C₆³⁵⁺ as a regular octahedron: a lower bound from the local energy of a combination of Slater functions

An electron moves around these fixed nuclei, with positions (x, y, z) in bohr:
  1: charge 6 at (0.198, 0, 0)
  2: charge 6 at (0, 0.198, 0)
  3: charge 6 at (−0.198, 0, 0)
  4: charge 6 at (0, −0.198, 0)
  5: charge 6 at (0, 0, 0.198)
  6: charge 6 at (0, 0, −0.198)
E is the ground-state energy. In atomic units, without the constant repulsion between the nuclei, H = −∇²/2 + V, where V is the sum over the nuclei of −(charge)/(distance from the nucleus). Write Δ for ∇².
A variational calculation with many Gaussians gives E ≈ −139.98 (computed). The task is to prove a lower bound without a basis set.

Terms that are alike share a coefficient, and are written as sums:
  Σ is over all the nuclei
  Σ_K is over the pairs (1, 2), (1, 4), (1, 5), (1, 6), (2, 3), (2, 5), (2, 6), (3, 4), (3, 5), (3, 6), (4, 5) and (4, 6), 0.28 apart
  Σ_L is over the pairs (1, 3), (2, 4) and (5, 6), 0.40 apart
  Σ_T is over the triples (1, 2, 5), (1, 2, 6), (1, 4, 5), (1, 4, 6), (2, 3, 5), (2, 3, 6), (3, 4, 5) and (3, 4, 6)
  Σ_U is over the triples (1, 2, 3), (1, 4, 3), (1, 5, 3), (1, 6, 3), (2, 1, 4), (2, 3, 4), (2, 5, 4), (2, 6, 4), (5, 1, 6), (5, 2, 6), (5, 3, 6) and (5, 4, 6)
Inside a sum, a, b and d are the electron's distances from the first, second and third nucleus. So |∇a| = 1 and Δa = 2/a, and c = ∇a·∇b is the cosine of the angle between the directions to the two nuclei. Also r² = x² + y² + z².

For a positive function P, which may have cusps but no kink across a surface, the local energy of φ = P is
  W = Hφ/φ = V − ΔP/(2P).
For any state ψ, integration by parts gives ⟨ψ|H − W|ψ⟩ = ∫|∇ψ − ψ∇φ/φ|²/2 ≥ 0, so E ≥ inf W (Barta's inequality). If P is a linear combination of fixed functions, W ≥ a given bound is one linear constraint on the coefficients for each point, so the best bound comes from linear programs, and needs no integrals. Only a few constraints are active. Adding a multiple of f to P changes W at the rate ((V − W)f − Δf/2)/P. The sum of these rates, weighted by the active constraints' Lagrange multipliers, is the rate at which the best bound starts to change, so it gives the coefficient's sign. The exception is an f that outgrows P far away, as a negative coefficient would then make P negative. Limits are for ε → 0⁺. Where W diverges, the constraint is that its leading coefficient is not negative, and the rates are those of that coefficient. The rates use the printed coefficients. Multipliers and optimized values are only computed. The multipliers add up to 1, apart from those where W diverges, and negligible ones are left out. “Proved” means that P > 0 and W ≥ the bound were verified for all configurations by interval arithmetic on boxes, with 1/r as a coordinate far away, and with each pole bounded through its coefficient. Proved bounds are rounded down, and the gaps and their percentages come from the bounds and E as printed.

Far away, W tends to −k²/2 if P falls off as exp(−kr), so the bound can only approach E if k ≤ √(−2E) ≈ 16.7. Start with equal orbitals on all the nuclei, P = Σ(exp(−15a)). At a nucleus, W has a pole with coefficient 15/P minus the charge. For one nucleus of each kind:
  nucleus 1: P ≈ 1.063, coefficient 8.111
No pole is negative, and E ≥ −219 is proved, which leaves a gap of 79 to the computed E. W is lowest at (0, 0, 0), 0.20 from nuclei 1, 2, 3, 4, 5 and 6, which is constraint (1).

Each new term comes from a scan of simple ones, with exponents and constants sized from the variational calculation. Every candidate in turn is added, with all the coefficients roughly optimized, and is set aside if that fails or makes them very large. One of the rest is picked by how close its bound comes to the computed E, with a penalty for a long formula. The other candidates shown are sampled afterwards, favouring those that gain, but leaving out any that beat it or nearly tie. Pairs of the candidates shown are tried too, though some may be skipped. A pair is kept only if it looks clearly better than those tried that include the term picked and have no tiny coefficient. The search also tries dropping a term that it added earlier. These tries are reported only when they are adopted.

Round 1. About 55 candidates are tried for a term βf, including these:
  f = Σ_K(b exp(−15a) + a exp(−15b)), Δf = Σ_K((2/b − 30b/a + 225b − 30c) exp(−15a) + (2/a − 30a/b + 225a − 30c) exp(−15b)). It outgrows P far away, so β ≥ 0.
  f = Σ(exp(−20a)), Δf = Σ((400 − 40/a) exp(−20a)).
  f = Σ_K(ab exp(−7.5a − 7.5b)), Δf = Σ_K((2a/b + 2b/a − 15a(2 + c) − 15b(2 + c) + 2c + 112.5ab(1 + c)) exp(−7.5a − 7.5b)). It outgrows P far away, so β ≥ 0.
  f = Σ_T(exp(−5a − 5b − 5d)).
  f = Σ_L(ab exp(−10a − 10b)), Δf = Σ_L((2a/b + 2b/a − 20a(2 + c) − 20b(2 + c) + 2c + 200ab(1 + c)) exp(−10a − 10b)).
  f = Σ_L(exp(−7.5a − 7.5b)), Δf = Σ_L((−15/a − 15/b + 112.5(1 + c)) exp(−7.5a − 7.5b)).
  f = Σ_K((a − b)² exp(−7.5a − 7.5b)), Δf = Σ_K((4(a − b)/a − 15(a − b)²/a − 4(a − b)/b − 15(a − b)²/b + 4(1 − c) + 112.5(1 + c)(a − b)²) exp(−7.5a − 7.5b)).
With all the coefficients optimized again:
  f | rate at (1) | best β | bound
  Σ_K(b exp(−15a) + a exp(−15b)) | −20 | no gain (meaning under about 1% of what is left to gain)
  Σ(exp(−20a)) | −23 | −0.62 | −200
  Σ_K(ab exp(−7.5a − 7.5b)) | 6.4 | 24 | −169
  Σ_T(exp(−5a − 5b − 5d)) | 100 | 9.0 | −149
  Σ_L(ab exp(−10a − 10b)) | 0.82 | 290 | −157
  Σ_L(exp(−7.5a − 7.5b)) | 56 | 26 | −153
  Σ_K((a − b)² exp(−7.5a − 7.5b)) | −4 | −14 | −164
Keep Σ_T(exp(−5a − 5b − 5d)), so that P = Σ(exp(−15a)) + β Σ_T(exp(−5a − 5b − 5d)).
With β = 9, E ≥ −149.4 is proved, which leaves a gap of 9.4.
At the optimum, the active constraints are:
  (1) (0, 0, 0), 0.20 from nuclei 1, 2, 3, 4, 5 and 6: multiplier 0.58
  (2) (0, 0.32, 0), 0.12 from nucleus 2: multiplier 0.42

Round 2. About 55 candidates are tried for a term γf, including these:
  f = Σ_L((a + b)² exp(−7.5a − 7.5b)), Δf = Σ_L((4(a + b)/a − 15(a + b)²/a + 4(a + b)/b − 15(a + b)²/b + 4(1 + c) − 60(1 + c)(a + b) + 112.5(1 + c)(a + b)²) exp(−7.5a − 7.5b)). It outgrows P far away, so γ ≥ 0.
  f = Σ_L(ab exp(−10a − 10b)).
  f = Σ_U(exp(−5a − 5b − 5d)).
  f = exp(−15√(0.1 + r²)), Δf = (225r²/(0.1 + r²) + 15r²/((0.1 + r²)√(0.1 + r²)) − 45/√(0.1 + r²)) exp(−15√(0.1 + r²)).
  f = Σ_K((a − b)² exp(−7.5a − 7.5b)).
  f = Σ_L((a² − b²) exp(−20a) + (b² − a²) exp(−20b)), Δf = Σ_L((−120a + 40b²/a + 400a² − 400b² + 80bc) exp(−20a) + (40a²/b − 120b − 400a² + 80ac + 400b²) exp(−20b)).
With all the coefficients optimized again:
  f | rates at (1), (2) | weighted sum | best γ | bound
  Σ_L((a + b)² exp(−7.5a − 7.5b)) | −0.047, 0.32 | 0.11 | 8.7 | −149.0
  Σ_L(ab exp(−10a − 10b)) | 0.024, 0.0048 | 0.016 | 360 | −144.7
  Σ_U(exp(−5a − 5b − 5d)) | 4.7, −1.1 | 2.3 | 0.84 | −147.3
  exp(−15√(0.1 + r²)) | 0.084, 0.016 | 0.055 | 110 | −143.0
  Σ_K((a − b)² exp(−7.5a − 7.5b)) | −0.31, 0.35 | −0.033 | −13 | −148.8
  Σ_L((a² − b²) exp(−20a) + (b² − a²) exp(−20b)) | 0.45, −1.6 | −0.41 | −6.4 | −148.6
Keep exp(−15√(0.1 + r²)), so that P = Σ(exp(−15a)) + β Σ_T(exp(−5a − 5b − 5d)) + γ exp(−15√(0.1 + r²)).
With γ = 100 and β = 3.4, E ≥ −143.1 is proved, which leaves a gap of 3.1.
At the optimum, the active constraints are:
  (1) (0, 0.212, 0.105), 0.11 from nucleus 2: multiplier 0.86
  (2) (0, 0, 0.12), 0.078 from nucleus 5: multiplier 0.14

Round 3. About 50 candidates are tried for a term δf, including these:
  f = Σ(a exp(−15a)), Δf = Σ((2/a − 60 + 225a) exp(−15a)). It outgrows P far away, so δ ≥ 0.
  f = Σ_U(exp(−5a − 5b − 5d)).
  f = Σ_T((a + b + d) exp(−5a − 5b − 5d)). It outgrows P far away, so δ ≥ 0.
  f = Σ(a exp(−20a)), Δf = Σ((2/a − 80 + 400a) exp(−20a)).
  f = Σ_K((a² − b²) exp(−20a) + (b² − a²) exp(−20b)), Δf = Σ_K((−120a + 40b²/a + 400a² − 400b² + 80bc) exp(−20a) + (40a²/b − 120b − 400a² + 80ac + 400b²) exp(−20b)).
With all the coefficients optimized again:
  f | rates at (1), (2) | weighted sum | best δ | bound
  Σ(a exp(−15a)) | 1.2, −0.29 | 0.99 | 1.9 | −142.0
  Σ_U(exp(−5a − 5b − 5d)) | −1.3, 2.9 | −0.71 | −0.35 | −142.9
  Σ_T((a + b + d) exp(−5a − 5b − 5d)) | 1.0, −0.90 | 0.73 | 1.1 | −142.6
  Σ(a exp(−20a)) | 0.73, 0.22 | 0.66 | 3.6 | −141.4
  Σ_K((a² − b²) exp(−20a) + (b² − a²) exp(−20b)) | 0.70, 3.4 | 1.1 | 0.73 | −142.1
Keep Σ(a exp(−20a)), so that P = Σ(exp(−15a)) + β Σ_T(exp(−5a − 5b − 5d)) + γ exp(−15√(0.1 + r²)) + δ Σ(a exp(−20a)).
With δ = 3.6, γ = 128 and β = 4.67, E ≥ −141.39 is proved, which leaves a gap of 1.4.
At the optimum, the active constraints are:
  (1) (0.13, 0, 0.22), 0.13 from nucleus 5: multiplier 0.69
  (2) (0, 0, 0.12), 0.078 from nucleus 5: multiplier 0.31
  (3) (0.198 + ε, 0, 0), on nucleus 1: the coefficient of 1/ε in W, multiplier 0.66

Round 4. So far k = 15. Try other values in P = Σ(exp(−ka)) + β Σ_T(exp(−ka/3 − kb/3 − kd/3)) + γ exp(−k√(0.1 + r²)) + δ Σ(a exp(−20a)), with k/3 rounded up to two digits, optimizing the coefficients for each:
  k = 12: −150.58
  k = 13: −146.78
  k = 14: −143.75
  k = 15: −141.36
  k = 16: −143.85
So k stays at 15.

Round 5. About 45 candidates are tried for a term ηf, including these:
  f = exp(−20√(0.1 + r²)), Δf = (400r²/(0.1 + r²) + 20r²/((0.1 + r²)√(0.1 + r²)) − 60/√(0.1 + r²)) exp(−20√(0.1 + r²)).
  f = Σ_K((a − b) exp(−15a) + (b − a) exp(−15b)), Δf = Σ_K((2/a − 2/b − 60 + 30b/a + 225a − 225b + 30c) exp(−15a) + (−2/a + 2/b − 60 + 30a/b − 225a + 225b + 30c) exp(−15b)).
  f = Σ_U((a + b + d) exp(−5a − 5b − 5d)). It outgrows P far away, so η ≥ 0.
  f = Σ_K((a − b)² exp(−7.5a − 7.5b)).
  f = Σ_L((a + b)² exp(−7.5a − 7.5b)). It outgrows P far away, so η ≥ 0.
  f = Σ_L((a + b) exp(−7.5a − 7.5b)), Δf = Σ_L((2/a − 15(a + b)/a + 2/b − 15(a + b)/b − 30(1 + c) + 112.5(1 + c)(a + b)) exp(−7.5a − 7.5b)). It outgrows P far away, so η ≥ 0.
With all the coefficients optimized again:
  f | rates at (1), (2), (3) | weighted sum | best η | bound
  exp(−20√(0.1 + r²)) | −0.0031, 0.00068, −0.0012 | −0.0027 | −23 | −141.32
  Σ_K((a − b) exp(−15a) + (b − a) exp(−15b)) | 3.2, 6.7, −4.9 | 1.1 | 0.31 | −141.09
  Σ_U((a + b + d) exp(−5a − 5b − 5d)) | 1.1, −0.78, −0.29 | 0.33 | 0.25 | −141.30
  Σ_K((a − b)² exp(−7.5a − 7.5b)) | −0.0732, −0.0132, 0.116 | 0.022 | 9.7 | −141.26
  Σ_L((a + b)² exp(−7.5a − 7.5b)) | 0.22, −0.19, −0.030 | 0.073 | 0.97 | −141.32
  Σ_L((a + b) exp(−7.5a − 7.5b)) | 0.14, −0.094, −0.043 | 0.039 | 2.8 | −141.29
Keep Σ_K((a − b) exp(−15a) + (b − a) exp(−15b)), so that P = Σ(exp(−15a)) + β Σ_T(exp(−5a − 5b − 5d)) + γ exp(−15√(0.1 + r²)) + δ Σ(a exp(−20a)) + η Σ_K((a − b) exp(−15a) + (b − a) exp(−15b)).
With η = 0.3, δ = 1.3, γ = 90 and β = 2.36, E ≥ −141.11 is proved, which leaves a gap of 1.1.
At the optimum, the active constraints are:
  (1) (0, 0, 0.102), 0.096 from nucleus 5: multiplier 0.61
  (2) (0, 0.238, 0.096), 0.10 from nucleus 2: multiplier 0.39
  (3) (0.198 + ε, 0, 0), on nucleus 1: the coefficient of 1/ε in W, multiplier 0.74

Round 6. About 40 candidates are tried for a term ζf, including these:
  f = Σ_K(ab exp(−7.5a − 7.5b)). It outgrows P far away, so ζ ≥ 0.
  f = Σ_L(ab exp(−7.5a − 7.5b)), Δf = Σ_L((2a/b + 2b/a − 15a(2 + c) − 15b(2 + c) + 2c + 112.5ab(1 + c)) exp(−7.5a − 7.5b)). It outgrows P far away, so ζ ≥ 0.
  f = Σ_L(exp(−12a − 3b) + exp(−3a − 12b)), Δf = Σ_L((−24/a − 6/b + 153 + 72c) exp(−12a − 3b) + (−6/a − 24/b + 153 + 72c) exp(−3a − 12b)).
  f = r² exp(−15√(0.03 + r²)), Δf = (6 + 225r⁴/(0.03 + r²) + 15r⁴/((0.03 + r²)√(0.03 + r²)) − 105r²/√(0.03 + r²)) exp(−15√(0.03 + r²)). It outgrows P far away, so ζ ≥ 0.
  f = exp(−15√(0.03 + r²)), Δf = (225r²/(0.03 + r²) + 15r²/((0.03 + r²)√(0.03 + r²)) − 45/√(0.03 + r²)) exp(−15√(0.03 + r²)).
  f = Σ_L((a² − b²) exp(−40a) + (b² − a²) exp(−40b)), Δf = Σ_L((−240a + 80b²/a + 1600a² − 1600b² + 160bc) exp(−40a) + (80a²/b − 240b − 1600a² + 160ac + 1600b²) exp(−40b)).
  f = Σ_L(exp(−15b)/(0.2 + a) + exp(−15a)/(0.2 + b)), Δf = Σ_L((−30/(a(0.2 + b)) + 225/(0.2 + b) − 2/(b(0.2 + b)²) + 30c/(0.2 + b)² + 2/(0.2 + b)³) exp(−15a) + (−30/(b(0.2 + a)) + 225/(0.2 + a) − 2/(a(0.2 + a)²) + 30c/(0.2 + a)² + 2/(0.2 + a)³) exp(−15b)).
With all the coefficients optimized again:
  f | rates at (1), (2), (3) | weighted sum | best ζ | bound
  Σ_K(ab exp(−7.5a − 7.5b)) | −0.18, 0.23, −0.11 | −0.10 | no gain
  Σ_L(ab exp(−7.5a − 7.5b)) | −0.035, 0.044, −0.020 | −0.019 | no gain
  Σ_L(exp(−12a − 3b) + exp(−3a − 12b)) | 0.079, −0.34, 0.84 | 0.54 | 0.40 | −140.89
  r² exp(−15√(0.03 + r²)) | −0.031, 0.022, −0.0026 | −0.012 | no gain
  exp(−15√(0.03 + r²)) | 0.64, −0.38, −0.067 | 0.19 | 0.73 | −140.94
  Σ_L((a² − b²) exp(−40a) + (b² − a²) exp(−40b)) | 0.78, 1.5, −3.1 | −1.2 | −0.34 | −140.77
  Σ_L(exp(−15b)/(0.2 + a) + exp(−15a)/(0.2 + b)) | −6.2, −1.9, 8.3 | 1.6 | 0.093 | −140.94
Keep Σ_L((a² − b²) exp(−40a) + (b² − a²) exp(−40b)), so that P = Σ(exp(−15a)) + β Σ_T(exp(−5a − 5b − 5d)) + γ exp(−15√(0.1 + r²)) + δ Σ(a exp(−20a)) + η Σ_K((a − b) exp(−15a) + (b − a) exp(−15b)) + ζ Σ_L((a² − b²) exp(−40a) + (b² − a²) exp(−40b)).
With ζ = −0.3, η = 0.32, δ = 2.3, γ = 93.5 and β = 2.63, E ≥ −140.8 is proved, which leaves a gap of 0.82.

In all, P = Σ(exp(−15a)) + 2.63 Σ_T(exp(−5a − 5b − 5d)) + 93.5 exp(−15√(0.1 + r²)) + 2.3 Σ(a exp(−20a)) + 0.32 Σ_K((a − b) exp(−15a) + (b − a) exp(−15b)) − 0.3 Σ_L((a² − b²) exp(−40a) + (b² − a²) exp(−40b))
gives E ≥ −140.8. The gap is 0.59% of the binding energy, −E.